A spin-8 Bose gas with collision energies 0, 0, 0, 1, 3, 4, 6, 6, 6: bounds for all particle numbers

N bosons of spin f = 8 share one spatial mode, so each has 17 states. With n_F the number of pairs of total spin F = 0, 2, 4, 6, 8, 10, 12, 14, 16,
H = n₆ + 3 n₈ + 4 n₁₀ + 6 n₁₂ + 6 n₁₄ + 6 n₁₆.
Bound the ground-state energy E_N for every N, and the energy per pair e = lim 2E_N/N².

Bounds are rounded outwards (lower ones down, upper ones up), and the certificate's constant and x_F terms down. Gaps and percentages come from the printed numbers, and pair fractions are rounded to sum to 1.

The energy per pair is linear in the fractions x_F of pairs with each F, and any condensate bounds it from above. In one Zeeman state the x_F are squared Clebsch–Gordan coefficients, and the energies are about 6 for |8⟩, 6 for |7⟩, 6 for |6⟩, 5.447 for |5⟩, 5.029 for |4⟩, 4.474 for |3⟩, 4.093 for |2⟩, 3.933 for |1⟩ and 3.886 for |0⟩. The lowest has x = (1/17, 24/323, 324/4199, 600/7429, 490/5681, 3528/37145, 23716/215441, 163592/1151495, 1840410/6678671). Among all superpositions of two Zeeman states, the following have the two lowest interior minima. The state √p |8⟩ + √(1 − p) |−8⟩ has at most 6 p² + 6 (1 − p)² + 0.405463 p(1 − p), which is at most 3.10137 at p = 1/2. The state √p |8⟩ + √(1 − p) |−7⟩ has at most 6 p² + 6 (1 − p)² + 1.420823 p(1 − p), which is at most 3.35521 at p = 1/2. A search over all 17 amplitudes finds nothing below the best of these, so e ≤ 3.10137, with x ≈ (0.0588, 0.2064, 0.1610, 0.0607, 0.0119, 0.0012, <10⁻⁴, <10⁻⁴, 0.5000).

For k = 1, …, 16, the rank-k multipole's square, N + 2 Σ R_k(F) n_F with the 6j symbol R_k(F) = 17{8 8 F; 8 8 k}, isn't negative. So G_k = Σ R_k(F) x_F ≥ −1/(N − 1), which tends to 0. Minimizing over the x_F under such conditions bounds e from below. Start from e ≥ 0 at x₀ = 1, and each time impose the violated one that gains most. Only the closest runners-up are named, and bounds come from the unrounded minima.
1. G₁ = (−72 x₀ − 69 x₂ − 62 x₄ − 51 x₆ − 36 x₈ − 17 x₁₀ + 6 x₁₂ + 33 x₁₄ + 64 x₁₆)/72 is −1 there. Imposing G₁ ≥ 0 gives e ≥ 2.95238, at x₄ = 32/63 and x₁₆ = 31/63. In its place, G₃ (which was −1.0) would give 0.60909, G₅ (which was −1.0) would give no gain and G₇ (which was −1.0) would give no gain.
2. G₁₁ = (−78660 x₀ + 38985 x₂ − 29325 x₄ + 25845 x₆ − 25074 x₈ + 19861 x₁₀ + 17561 x₁₂ + 1721 x₁₄ + 16 x₁₆)/78660 is −0.189 there. Imposing G₁₁ ≥ 0 gives e ≥ 3.02333, at x₂ ≈ 0.213, x₄ ≈ 0.283 and x₁₆ ≈ 0.504. In its place, G₆ (which was −0.18) would give 3.00958, G₁₄ (which was −0.14) would give 3.00511 and G₈ (which was −0.14) would give 3.00182.
3. G₁₄ ≈ x₀ − 0.182 x₂ − 0.2851 x₄ + 0.3483 x₆ + 0.2886 x₈ + 0.0667 x₁₀ + 0.0055 x₁₂ + 0.0001 x₁₄ + 5×10⁻⁷ x₁₆ is −0.119 there. Imposing G₁₄ ≥ 0 gives e ≥ 3.07523, at x₂ ≈ 0.040, x₄ ≈ 0.256, x₆ ≈ 0.230 and x₁₆ ≈ 0.474. In its place, G₈ (which was −0.10) would give 3.07022.
4. G₉ = (−17480 x₀ + 5175 x₂ + 690 x₄ − 3915 x₆ + 5084 x₈ − 5309 x₁₀ + 5110 x₁₂ + 2761 x₁₄ + 64 x₁₆)/17480 is −0.028 there. Imposing G₉ ≥ 0 gives e ≥ 3.08333, at x₀ ≈ 0.0831, x₂ ≈ 0.2626, x₄ ≈ 0.1337, x₆ ≈ 0.0081 and x₁₆ ≈ 0.5125. In its place, G₁₃ (which was −0.055) would give 3.08244.
5. G₁₂ ≈ x₀ − 0.4939 x₂ + 0.3465 x₄ − 0.2138 x₆ − 0.008 x₈ + 0.343 x₁₀ + 0.0961 x₁₂ + 0.0055 x₁₄ + 4×10⁻⁵ x₁₆ is −0.0020 there. Imposing G₁₂ ≥ 0 gives e ≥ 3.09380, at x₀ ≈ 0.0802, x₂ ≈ 0.2536, x₄ ≈ 0.1380, x₆ ≈ 0.0151, x₁₂ ≈ 0.0042 and x₁₆ ≈ 0.5089. In its place, G₇ (which was −0.026) would give 3.08894.
6. G₇ = (−511290 x₀ − 27807 x₂ + 214705 x₄ − 106035 x₆ − 79875 x₈ + 162565 x₁₀ − 159159 x₁₂ + 200265 x₁₄ + 16900 x₁₆)/511290 is −0.0237 there. Imposing G₇ ≥ 0 gives e ≥ 3.10075, at x₀ ≈ 0.05839, x₂ ≈ 0.20485, x₄ ≈ 0.16208, x₆ ≈ 0.06268, x₈ ≈ 0.01131, x₁₂ ≈ 0.00091 and x₁₆ ≈ 0.49978. In its place, G₃ (which was −0.061) would give 3.10066.
7. G₁₃ ≈ −x₀ + 0.3969 x₂ − 0.095 x₄ − 0.202 x₆ + 0.354 x₈ + 0.202 x₁₀ + 0.0282 x₁₂ + 0.001 x₁₄ + 5×10⁻⁶ x₁₆ is −0.00111 there. Imposing G₁₃ ≥ 0 gives e ≥ 3.10117, at x₀ ≈ 0.059, x₂ ≈ 0.206, x₄ ≈ 0.161, x₆ ≈ 0.061, x₈ ≈ 0.012, x₁₀ ≈ 0.001 and x₁₆ ≈ 0.500.
All 16 now hold. As Σ x_F = 1,
x₆ + 3 x₈ + 4 x₁₀ + 6 x₁₂ + 6 x₁₄ + 6 x₁₆ ≥ 3.101177 + 3.21352 G₁ + 0.381078 G₁₁ + 3.1635 G₁₄ + 1.2162 G₁₂ + 1.27752 G₇ + 2.60877 G₁₃ + 2.735603 x₁₂ + 0.907398 x₁₄,
so for every N, 3.101177 N(N − 1) − 11.860588 N ≤ 2E_N ≤ 3.10137 N(N − 1). This certificate is rounded.

Unrounded, the best condensate has, for k ≤ 8, G₁ = 0, G₂ ≈ 0.70, G₃ = 0, G₄ ≈ 0.30, G₅ = 0, G₆ ≈ 0.079, G₇ = 0, G₈ ≈ 0.012. With its energy rounded up to 3.10137, the excess of 0.000193 over 3.101177 comes from the certificate's terms (multiplier times value in the unrounded state), led by 2.735603·5.16×10⁻⁵ for x₁₂ (73%) and 1.2162·3.51×10⁻⁵ for G₁₂ (22%). The other 5% is rounding and smaller terms.

Any q of the bosons have at least the q-particle ground energy, so that energy per pair also bounds e. It can be taken for the plain H, or after subtracting the best multiples of the G_k.
q | levels | e ≥, plain | e ≥, with G_k | gap | time
2 | 9 | 0.00000 | 3.10117 | 0.016% | 3 ms
3 | 41 | 2.00554 | 3.10117 | 0.016% | 0.3 s
4 | 177 | 2.00554 | 3.10121 | 0.013% | 2 s
Gaps are shares of 670/153 − 3.10137, the gain over the mean pair energy. So 3.10121 ≤ e ≤ 3.10137, with the lower bound from the row q = 4, whose own certificate isn't printed. With the energy capped at that upper bound, the linear program proves that the optimal condensate has 0.058 ≤ x₀ and a spin per boson, √(72 G₁), of at most 0.07.

At finite N, the bounds on E_N are:
N | ≥ (same certificate) | ≥ (linear program at this N) | ≤ (diagonalization) | ≤ (condensate)
4 | −5.2 | 10.8 | 12.1 | 18.7
5 | 1.3 | 20.9 | 24.4 | 31.1
6 | 10.9 | 34.2 | 36.5 | 46.6
8 | 39.3 | 69.9 | 73.4 | 86.9